Ground-state bootstrap of two coupled Kerr oscillators with two-photon driving

Bosonic modes a and b have, with no cut-off on the number of quanta,
  H = a†²a² − 2a†a + 2(a†² + a²) + b†²b² − 2b†b + 2(b†² + b²) + (a†b + b†a).
Bound its lowest eigenvalue E₀ on both sides.

Bounds, including derived ones, are rounded outwards (lower ones down, upper ones up). Widths and growth factors come from the printed numbers, and keep two significant digits.

Means are taken in a ground state, averaged over (a, b) → (−a, −b), (a, b) → (b, a) and complex conjugation, so they are real. The equations of motion are
  [a, H] = 2a†a² + 4a† − 2a + b
  [b, H] = 2b†b² + a + 4b† − 2b
Stationarity, ⟨[O, H]⟩ = 0, gives
  O = a²: 4⟨a†a³⟩ − 2⟨a²⟩ + 8⟨a†a⟩ + 2⟨ab⟩ + 4 = 0
  O = ab: 2⟨a†a²b⟩ + 2⟨b†ab²⟩ + ⟨a²⟩ − 4⟨ab⟩ + 8⟨b†a⟩ + ⟨b²⟩ = 0
  O = b²: 4⟨b†b³⟩ + 2⟨ab⟩ − 2⟨b²⟩ + 8⟨b†b⟩ + 4 = 0
No operator lowers the ground energy, so ⟨O†[H, O]⟩ ≥ 0:
  O = a: −2⟨a†²a²⟩ − 4⟨a²⟩ + 2⟨a†a⟩ − ⟨b†a⟩ ≥ 0
  O = a†: 2⟨a†²a²⟩ + 4⟨a²⟩ + 2⟨a†a⟩ + ⟨b†a⟩ − 2 ≥ 0
  O = a†a: −8⟨a²⟩ − ⟨b†a⟩ ≥ 0
  O = a†b: 2⟨a†²b†a²b⟩ − 2⟨a†b†²ab²⟩ − ⟨a†b†a²⟩ + 4⟨b†a²b⟩ − 4⟨a†ab²⟩ + 4⟨a†b†ab⟩ + ⟨b†²ab⟩ − 2⟨b†²b²⟩ − ⟨b†a⟩ − 4⟨b²⟩ ≥ 0

By themselves, squares O†O with O above degree 2 add nothing, since their leading terms can't cancel. They count in the rows that impose both ⟨O†O⟩ ≥ 0 and ⟨O†[H, O]⟩ ≥ 0. The table has the least and greatest ⟨H⟩ that the constraints allow, for all O up to a degree, from exactly checked semidefinite duals. The width between them is relative to 0.440, the best upper bound's gain over the best coherent state, whose energy is about −24.5.

constraints | free moments | lower | upper | width | seconds
squares only | 15 | −25.058 | none | — | 0.04
both, degree 2 | 21 | −25.055 | −7.028 | 41 | 0.1
both, degree 3 | 44 | −24.957 | −12.502 | 28 | 0.3
both, degree 4 | 78 | −24.940069 | −23.082 | 4.2 | 1
both, degree 5 | 125 | −24.940035224 | −24.939990 | 1.0×10⁻⁴ | 8
both, degree 6 | 187 | −24.940035220 | −24.9400334 | 4.1×10⁻⁶ | 78

A trial state with 30 oscillator states a mode gives E₀ ≤ −24.940035219. With constraints left out at degree 4, each bound's distance from the opposite end of the best interval, [−24.940035220, −24.940035219], grows by the factor in brackets:

restriction | lower | upper
O above degree 2 only annihilates | −25.013 (×2200) | −12.417 (×6.7)
O above degree 2 has at most one creation operator | −24.9451 (×150) | −12.711 (×6.6)
no O above degree 2 mixes modes | −24.9421 (×61) | −12.608 (×6.6)
⟨O†[H, O]⟩ ≥ 0 only to degree 3, stationarity kept | −24.940070 (×1.0) | −23.082 (×1.0)
⟨O†O⟩ only to degree 3 | −24.9430 (×88) | −12.671 (×6.6)

With ⟨H⟩ at most the trial state's energy, the constraints bound other means, beside uncertified values.

mean of | certified at degree 4 | an optimum with squares only
a†a | [3.62528, 3.62542] | 3.64
a†²a² | [12.21599, 12.21665] | 12.16
a†² + a² | [−6.91542, −6.91526] | −6.90
a†b + b†a | [−7.21008, −7.20978] | −7.22
a†b† + ab | [7.17343, 7.17367] | 7.15
a†b†ab | [13.06916, 13.06996] | 13.05

The best coherent state, rounded to a = −1.9i and b = 1.9i, gives E₀ ≤ −24.475. The ratio ⟨a†²a²⟩/⟨a†a⟩² is in [0.9294, 0.9296], so the number distribution is narrower than Poisson's. The covariance of a†a and b†b is negative, in [−0.0746, −0.0726].